A moment bootstrap for the Hubbard model on the square bilayer at n = 1

Spin-½ electrons move on an infinite two-dimensional lattice with sites A and B in each cell. Each cell's bonds, with the far end's cell offset in brackets, are of two types:
  α: A–A(1,0), B–B(1,0), A–A(0,1), B–B(0,1), with t = 1
  β (between the layers): A–B, with t = 0.5
Each site has five bonds.

  H = −Σ_bonds t T_ij + Σ_sites (U/2) q_i²,

with T_ij = Σ_σ (c†_iσ c_jσ + h.c.) and q_i = n_i − 1. Here U = 3. There is n = 1 electron per site, and e is the ground-state energy per site. Which families of operators raise the lower bound on e most?

Bounds on e are rounded outwards (lower ones down, upper ones up). Gaps and percentages come from the rounded bounds.

For any operators O_a, the matrix ⟨O_a† O_b⟩ is positive semidefinite. The expectation values (moments) of a ground state averaged over the symmetries of H, particle–hole included, obey this. So the least energy of all symmetric moments that do, and that have the given density, is a lower bound, which a sum of squares certifies. Sites are named by position, so B10 is site B of cell (1,0). The equation of motion
  [c↑(A11), H] = −[c↑(A01) + c↑(A10) + c↑(A12) + c↑(A21)] + 3(n↓(A11) − ½) c↑(A11) − 0.5 c↑(B11)
suggests which O to try.

Positive density matrices on single bonds, kept throughout, give e ≥ −3.8121. At that optimum the amplitudes g = ⟨c†_i↑ c_j↑⟩ around a site have Σg² = 5 × 0.4932² ≈ 1.216, above Pauli's limit ⟨n↑⟩(1 − ⟨n↑⟩) = 0.500 × 0.500 ≈ 0.250. Operators are taken from windows: those of radius 0 to 2, counted in bonds, around the sites A00 A01 A10 hold 3, 13 and 31 sites. Taking as O every c_i and c†_i in the largest window gives −1.7146. That optimum has Σg² = 4 × 0.205² + 0.140² ≈ 0.188. The site is empty, spin up, spin down or doubly occupied with probabilities 0.022, 0.478, 0.478 and 0.022, for which Cauchy–Schwarz allows 0.478(√0.022 + √0.022)² ≈ 0.042, so no state has these moments. Adding b_iσ = (2n_i,−σ − 1)c_iσ gives −1.2191. With windows of radius 0, 1 and 2 this bound is −2.6619, −1.2813 and −1.2191.

Upper bounds come from trial states. Uncorrelated sites, filled at random so as to minimize just the on-site terms, have energy 0. A Hartree–Fock state in a doubled cell (local spins up to 0.27, hardly any net spin) gives e ≤ −0.9920. Separate strips holding 4/5 of the bonds, in matrix-product states of bond dimension 50, give e ≤ −0.7943. A gap is the distance from a lower bound to −0.9920, relative to the energy 0.9920 gained over the uncorrelated sites.

Each round now tries every remaining family and keeps the best. One-site operators fill the window of radius 2, and the others that of radius 1, which has 17 bonds. Here a pair i, j is a bond; l is two bonds from i; S is the spin. Adjoints and all spin components are included. The 4-site ρ is the density matrix of the sites A00 B00 A01 B01. A ground state also has ⟨[H, O]⟩ = 0, which is tried for number-conserving O of low degree whose equation needs no new moments. Each entry is the rise of the rounded lower bound, in percent of the distance 0.2271 from −1.2191 to the upper bound, and 0 stands for anything under 0.05.
family | new moments at first | round 1 | round 2 | round 3 | round 4 | round 5
{n_i, n_i², S_i, c†_i c_j} | 188 | 0 | 0 | 0 | 0 | 0
{c_i c_i, c_i c_j} | 71 | 0 | 0 | 0 | 0 | 0
q_i c_j | 96 | 3.0 | 0.4 | 0.4 | kept | kept
S_i c_j | 128 | 12.8 | kept | kept | kept | kept
c†_i c_j c_j | 95 | 0.6 | 0.1 | 0.2 | 0.7 | kept
S_i S_j | 65 | 0 | 0 | 0 | 0 | 0
q_i q_j | 26 | 0 | 0 | 0 | 0 | 0
c_i c_l | 141 | 0 | 0 | 0 | 0 | 0
S_i c_l | 325 | 6.9 | 6.3 | kept | kept | kept
S_i S_l | 172 | 0 | 0 | 0 | 0 | 0
4-site ρ | 160 | 0 | 0 | 0 | 0 | 0
⟨[H, O]⟩ = 0 | 0 | no equations | no equations | no equations | no equations | 2.0
Once c†_i c_j c_j is in, the gain from ⟨[H, O]⟩ = 0 grows from 0% to 2.0%. Once q_i c_j is in, the gain from c†_i c_j c_j grows from 0.2% to 0.7%. Most of what q_i c_j offered in round 1 is also supplied by S_i c_j.

In the ladder each row adds to those above it. The last columns are some uncertified means at one optimum. Sums and limits use their unrounded values.
added | moments | largest matrix | seconds for this solve alone | lower bound | gap | q_i² | T_ij on α | T_ij on β | S_i·S_j on α | S_i·S_j on β | Σg² | its Cauchy–Schwarz limit
bonds only | 13 | 4 | <0.1 | −3.8121 | 284% | 0.418 | 1.973 | 1.973 | −0.437 | −0.437 | 1.216 | 0.243
c_i | 23 | 31 | <0.1 | −1.7146 | 73% | 0.044 | 0.820 | 0.561 | −0.717 | −0.578 | 0.188 | 0.042
b_i | 46 | 62 | <0.1 | −1.2191 | 23% | 0.271 | 0.758 | 0.434 | −0.321 | −0.237 | 0.156 | 0.197
S_i c_j | 174 | 96 | 0.1 | −1.1901 | 20% | 0.309 | 0.771 | 0.449 | −0.137 | −0.069 | 0.161 | 0.213
S_i c_l | 644 | 156 | 1 | −1.1757 | 19% | 0.319 | 0.768 | 0.470 | −0.118 | −0.050 | 0.161 | 0.217
q_i c_j | 883 | 190 | 2 | −1.1747 | 18% | 0.319 | 0.768 | 0.471 | −0.117 | −0.049 | 0.161 | 0.217
c†_i c_j c_j | 1172 | 224 | 4 | −1.1732 | 18% | 0.320 | 0.767 | 0.472 | −0.117 | −0.049 | 0.161 | 0.218
⟨[H, O]⟩ = 0 | 1172 | 224 | 5 | −1.1687 | 18% | 0.329 | 0.771 | 0.480 | −0.113 | −0.047 | 0.163 | 0.221
all the others at once | 2304 | 224 | 15 | −1.1685 | 18% | 0.329 | 0.771 | 0.479 | −0.113 | −0.047 | 0.163 | 0.221
A spin with five neighbours has Σ_j S_i·S_j ≥ −1.75. In the row 'b_i', a site holds a spin with probability 0.730, which allows −1.278, yet the sum is −1.520. The later rows respect this to 0.01.

From the bound −1.1687 after round 5, leaving out c_i costs 0.2693; b_i costs 0.1478; S_i c_j costs 0.0230; S_i c_l costs 0.0093; c†_i c_j c_j costs 0.0060; q_i c_j costs 0.0056; ⟨[H, O]⟩ = 0 costs 0.0045.

The gap 0.1765 of the best bound splits among the terms of H by the difference of their uncertified means:
term | coefficient per site | mean in the bound | in the best trial state | part of the gap
q_i² | 1.5 | 0.3288 | 0.3541 | 0.038
T_ij on α bonds | −2 | 0.7709 | 0.7164 | 0.109
T_ij on β bonds | −0.25 | 0.4795 | 0.3615 | 0.030

Result: −1.1685 ≤ e ≤ −0.9920, a gap of 18%.